Two strictly correlated electrons in a dome-shaped dot with a dome-shaped core

In the continuous plane, two electrons have a density ρ that is the sum of a part ∝ (1 − r²/4)^(3/2) for r < 2, holding 0.25, and a part ∝ (1 − r²/16) for r < 4, holding 1.75. Pairs at distance d repel with w = 1/d − 1/√(d² + 16). V is the least mean repulsion of any plan, a joint distribution of the two positions with density ρ.

Bounds on the repulsion are rounded outwards (lower ones down, upper ones up). Gaps come from the printed numbers.

The distance is at most r₁ + r₂, with equality on opposite sides of the centre. Its mean is therefore at most ∫rρ ≈ 0.25·0.9817 + 1.75·(32/15) ≈ 3.979, and as w is falling and convex, V ≥ w(∫rρ) ≥ 0.0740. Convexity also makes it best to match small radii with large ones, since swapping partners brings two distances closer together whenever one pair has both larger radii. With N(r) the mean number within r, the optimal plan has N(r₁) = t and N(r₂) = 2 − t, for t uniform in (0, 1). The two radii meet at r = 1.98.

To bound its energy, cut t into K equal slices. Since w is convex, a pair's mean repulsion in a slice is at least w at its mean distance (Jensen), and at most the chord of w there, drawn across all distances that the positions' ranges allow (w at the least, if they are unbounded). For K = 5, with the chords from unrounded radii:
t | inner radius | outer radius | mean distance | repulsion ≥ | ≤
0 to 0.2 | 0 to 0.751 | 3.25 to 4.00 | 0.4948 + 3.516 | 0.0727 | 0.0811
0.2 to 0.4 | 0.751 to 1.10 | 2.89 to 3.25 | 0.9298 + 3.065 | 0.0734 | 0.0753
0.4 to 0.6 | 1.10 to 1.39 | 2.58 to 2.89 | 1.245 + 2.730 | 0.0742 | 0.0756
0.6 to 0.8 | 1.39 to 1.68 | 2.28 to 2.58 | 1.53 + 2.43 | 0.0748 | 0.0762
0.8 to 1 | 1.68 to 1.98 | 1.98 to 2.28 | 1.826 + 2.127 | 0.0751 | 0.0765

Averaging over the slices, with the last upper bound standing for V in gap/V:
K | V ≥ | V ≤ | gap/V | time
1 | 0.0740 | 0.1550 | 109% | <0.01 s
2 | 0.0740 | 0.0912 | 23% | <0.01 s
5 | 0.07404 | 0.07694 | 3.9% | 0.01 s
20 | 0.074094 | 0.074296 | 0.27% | 0.03 s
100 | 0.0740944 | 0.0741040 | 0.013% | 0.2 s
500 | 0.07409444 | 0.07409495 | 0.00069% | 0.7 s

The dual certificate is the Kantorovich potential u, with u′(r) = w′(r + f), where f is the partner's radius, and u(∞) = 0. Then u(r₁) + u(r₂) − w(d) is greatest on the plan, where it equals 0.2364, so V = ∫ρu − 0.2364. Uncertified values:
r | N(r) | f | w(r + f) | u(r) | u(f)
0.16 | 0.010 | 3.849 | 0.0729 | 0.2300 | 0.0793
0.37 | 0.051 | 3.644 | 0.0727 | 0.2216 | 0.0875
0.65 | 0.152 | 3.359 | 0.0729 | 0.2104 | 0.0989
0.93 | 0.298 | 3.065 | 0.0734 | 0.1991 | 0.1108
1.2 | 0.469 | 2.778 | 0.0741 | 0.1881 | 0.1225
1.4 | 0.606 | 2.566 | 0.0746 | 0.1798 | 0.1312
1.6 | 0.746 | 2.357 | 0.0750 | 0.1715 | 0.1399
1.8 | 0.883 | 2.153 | 0.0752 | 0.1632 | 0.1484
2.1 | 1.082 | 1.852 | 0.0752 | 0.1506 | 0.1610
2.4 | 1.283 | 1.56 | 0.0749 | 0.1381 | 0.1732
2.9 | 1.606 | 1.086 | 0.0738 | 0.1175 | 0.1927
3.4 | 1.865 | 0.610 | 0.0728 | 0.0973 | 0.2120